Lowest level of an undecomino with free, attractive and hard walls

A · B · ·
C D E F G
H I · J K

In the union of these 11 unit squares, a particle has the energy ∫|∇ψ|² + ∮αψ², so that ∂ψ/∂n + αψ = 0 on the boundary. Here α = ∞ (hard, ψ = 0) along the bottom of HI and the right of B; α = −0.5 along the top of A and the top of FG; and α = 0 (free, or Neumann) on every other wall. Bound the lowest eigenvalue λ, in the continuum, and decide its sign. Also bound s = ∫ψ² over the walls with α = −0.5, for the normalized ground state.

Bounds are rounded outwards (lower ones down, upper ones up). Gaps and the bounds on s come from the printed numbers.

Along a straight run of squares, the energy per unit probability is at least the lowest level of an interval with the same length and end coefficients.

direction | runs | length | α at the ends | level ≥
along x | A | 1 | 0, 0 | 0
along x | B | 1 | 0, ∞ | 2.467
along x | CDEFG | 5 | 0, 0 | 0
along x | HI, JK | 2 | 0, 0 | 0
along y | ACH | 3 | −0.5, ∞ | −0.185
along y | BE | 2 | 0, 0 | 0
along y | DI | 2 | 0, ∞ | 0.616
along y | FJ, GK | 2 | −0.5, 0 | −0.360

No square's two runs are cheaper than F's, so slicing gives λ ≥ −0.36.

From above, try a piecewise bilinear ψ with these corner values:

19 20  1  0  ·  ·
11  9  3  0 10 12
 5  4  3  5  7  8
 0  0  0  6  7  7

Summed over A to K, ∫|∇ψ|² = (552 + 34 + 196 + 136 + 64 + 286 + 88 + 124 + 76 + 16 + 4)/6 = 788/3 and ∫ψ² = (8106 + 52 + 1990 + 874 + 298 + 1216 + 3124 + 244 + 148 + 1414 + 1894)/36 = 4840/9. The integral of ψ² is 535 where α = −0.5. So λ ≤ −87/9680 ≤ −0.008987.

Hersch's method gives each shared edge its own number p, and adds p∫ψ² over that edge to the energy on one side and −p∫ψ² on the other, which changes nothing in total. Each square then separates into intervals with these Robin coefficients at their ends (α at walls), and λ is at least the lowest square's level. The table gives each interval's two coefficients and its ground state, with rounded constants and coordinates measured within the square, and adds up the exact levels, each rounded down.

square | x ends: ground state | y ends: ground state | level ≥
A | (0, 0): 1 | (0.65, −0.5): sinh(0.408y + 0.74) | −0.167
B | (0, ∞): cos(πx/2) | (−1.5, 0): cosh(1.62(1−y)) | 2.467 − 2.631 = −0.164
C | (0, 0.12): cos(0.340x) | (0.97, −0.65): sinh(0.530y + 0.61) | 0.115 − 0.282 = −0.167
D | (−0.12, −0.68): cosh(0.979x − 0.12) | (1.12, 0): cos(0.896(1−y)) | −0.960 + 0.802 = −0.158
E | (0.68, −1.01): cosh(1.06x + 0.76) | (0, 1.5): cos(0.988y) | −1.133 + 0.976 = −0.157
F | (1.01, −0.24): sin(0.646x + 0.57) | (0.01, −0.5): cosh(0.766y + 0.013) | 0.417 − 0.588 = −0.171
G | (0.24, 0): cos(0.471(1−x)) | (0.28, −0.5): cosh(0.623y + 0.48) | 0.221 − 0.388 = −0.167
H | (0, −0.23): cosh(0.499x) | (∞, −0.97): sin(0.299y) | −0.249 + 0.089 = −0.160
I | (0.23, 0): cos(0.462(1−x)) | (∞, −1.12): sinh(0.607y) | 0.213 − 0.369 = −0.156
J | (0, −0.15): cosh(0.397x) | (0, −0.01): cosh(0.100y) | −0.158 − 0.011 = −0.169
K | (0.15, 0): cos(0.378(1−x)) | (0, −0.28): cosh(0.555y) | 0.142 − 0.309 = −0.167

Hence λ ≥ −0.171, set by F. Subdividing tightens this. Each row below uses the optimal p on its grid for the lower bound, and Rayleigh–Ritz with piecewise biquadratic functions for the upper one. The best trial state's kinetic energy is 0.318. Graded parts grow as 1:3:5:… from both ends.

parts per side | numbers p | functions | lower | upper | gap/kinetic energy | time
1 | 12 | 57 | −0.167 | −0.061 | 33% | 10 ms
2 equal | 68 | 203 | −0.143 | −0.076 | 21% | 20 ms
4 graded | 312 | 759 | −0.120 | −0.089 | 9.7% | 50 ms
8 graded | 1328 | 2927 | −0.108 | −0.095 | 4.1% | 0.2 s
16 graded | 5472 | 11487 | −0.1026 | −0.0972 | 1.7% | 0.8 s

The attraction pulls λ below zero, which the bilinear trial state is the first to prove.

If α = −0.5 is changed to β, the old ground state shows that the new level is at most −0.0972 + (β + 0.5)s.

β | lower | upper | hence
−0.75 | −0.4054 | −0.4041 | s ≤ 1.24
−0.55 | −0.1480 | −0.1404 | s ≤ 1.02
−0.45 | −0.0646 | −0.0569 | s ≥ 0.652
−0.25 | 0.0650 | 0.0720 | s ≥ 0.648

The best biquadratic trial state has s = 0.831, with 85.9% along the top of FG and 14.1% along the top of A.